When does a star of 2 + 1 relativistic bosons with masses 1 and 6 collapse?

In the 3D continuum, H = Σ √(pᵢ² + mᵢ²) − GΣ mᵢmⱼ/rᵢⱼ, with ħ = c = 1. The bosons are 2 of mass 1 (A) and 1 of mass 6 (B). Bound G*, the coupling beyond which H has no lower bound.

Final and intermediate bounds are rounded outwards (lower ones down, upper ones up), with each t rounded up. Gaps come from the printed bounds.

1. Sharing out the pairs. By Kato's inequality, √(p² + m²) ≥ |p| ≥ 2/(πr) about any point. Split each pair's attraction between its two ends, and call a particle's total its load. Then H ≥ 0 if G times every load is at most 2/π. In units of G, the strengths total 1 for AA and 12 for AB.
Split evenly, each A carries (1 + 0.5·12)/2 = 3.5 and B carries (0.5·12) = 6. So G* ≥ 2/(π·6) ≥ 0.1061.
If A takes 0.64 of AB, each A carries (1 + 0.64·12)/2 = 4.34 and B carries (0.36·12) = 4.32. So G* ≥ 2/(π·4.34) ≥ 0.1466.

2. A collapsing state. √(p² + m²) ≤ |p| + m, and e^(−ar) has ⟨|p|⟩ = 8a/(3π). Clouds from e^(−ar) and e^(−br) have ⟨1/r₁₂⟩ = ab(a² + 3ab + b²)/(a + b)³, which is 5a/8 at a = b. Put A in e^(−4λr) and B in e^(−5λr). The kinetic energy is at most the rest mass plus 104λ/(3π). The attraction is Gλ times 5·4/8 + 12·4·5·(4² + 3·4·5 + 5²)/9³ ≥ 35.751. If that wins, ⟨H⟩ → −∞ as λ grows, so G* ≤ 104/(3π·35.751) ≤ 0.3087.

Result: 0.1466 ≤ G* ≤ 0.3087. Relative to the upper bound, 0.3087, the gaps are 65.6% (even split) and 52.5% (tuned split).

Below collapse, use √(p² + m²) ≥ t|p| + m√(1 − t²) with t ≥ πG·load/2, so that t|p| cancels each load. From above, ⟨√(p² + m²)⟩ ≤ √(⟨p²⟩ + m²). At G = 0.1, t = 0.682, 0.679 puts the lowest energy above 2·√(1 − 0.682²) + 6·√(1 − 0.679²) ≥ 5.867. Step 2's state at λ = 0.11 puts it below 2·√(0.44² + 1²) + √(0.55² + 6²) − 0.1·0.11·35.751 ≤ 7.817, against the rest mass 8.

Second case. The bosons are 2 of mass 1 (A) and 1 of mass 10 (B).

1. Sharing out the pairs. In units of G, the strengths total 1 for AA and 20 for AB.
Split evenly, each A carries (1 + 0.5·20)/2 = 5.5 and B carries (0.5·20) = 10. So G* ≥ 2/(π·10) ≥ 0.0636.
If A takes 0.65 of AB, each A carries (1 + 0.65·20)/2 = 7 and B carries (0.35·20) = 7. So G* ≥ 2/(π·7) ≥ 0.0909.

2. A collapsing state. Put A in e^(−3λr) and B in e^(−4λr). The kinetic energy is at most the rest mass plus 80λ/(3π). The attraction is Gλ times 5·3/8 + 20·3·4·(3² + 3·3·4 + 4²)/7³ ≥ 44.557. If that wins, ⟨H⟩ → −∞ as λ grows, so G* ≤ 80/(3π·44.557) ≤ 0.1906.

Result: 0.0909 ≤ G* ≤ 0.1906. Relative to the upper bound, 0.1906, the gaps are 66.6% (even split) and 52.3% (tuned split).

At G = 0.06, t = 0.660, 0.660 puts the lowest energy above 2·√(1 − 0.660²) + 10·√(1 − 0.660²) ≥ 9.015. Step 2's state at λ = 0.15 puts it below 2·√(0.45² + 1²) + √(0.6² + 10²) − 0.06·0.15·44.557 ≤ 11.811, against the rest mass 12.

Third case. The bosons are 2 of mass 3 (A) and 1 of mass 4 (B).

1. Sharing out the pairs. In units of G, the strengths total 9 for AA and 24 for AB.
Split evenly, each A carries (9 + 0.5·24)/2 = 10.5 and B carries (0.5·24) = 12. So G* ≥ 2/(π·12) ≥ 0.05305.
If A takes 0.54 of AB, each A carries (9 + 0.54·24)/2 = 10.98 and B carries (0.46·24) = 11.04. So G* ≥ 2/(π·11.04) ≥ 0.05766.

2. A collapsing state. Put A in e^(−λr) and B in e^(−λr). The kinetic energy is at most the rest mass plus 24λ/(3π). The attraction is Gλ times 9·5·1/8 + 24·5·1/8 = 20.625. If that wins, ⟨H⟩ → −∞ as λ grows, so G* ≤ 24/(3π·20.625) ≤ 0.12347.

Result: 0.05766 ≤ G* ≤ 0.12347. Relative to the upper bound, 0.12347, the gaps are 57.0% (even split) and 53.3% (tuned split).

At G = 0.04, t = 0.690, 0.694 puts the lowest energy above 6·√(1 − 0.690²) + 4·√(1 − 0.694²) ≥ 7.222. Step 2's state at λ = 0.94 puts it below 2·√(0.94² + 3²) + √(0.94² + 4²) − 0.04·0.94·20.625 ≤ 9.622, against the rest mass 10.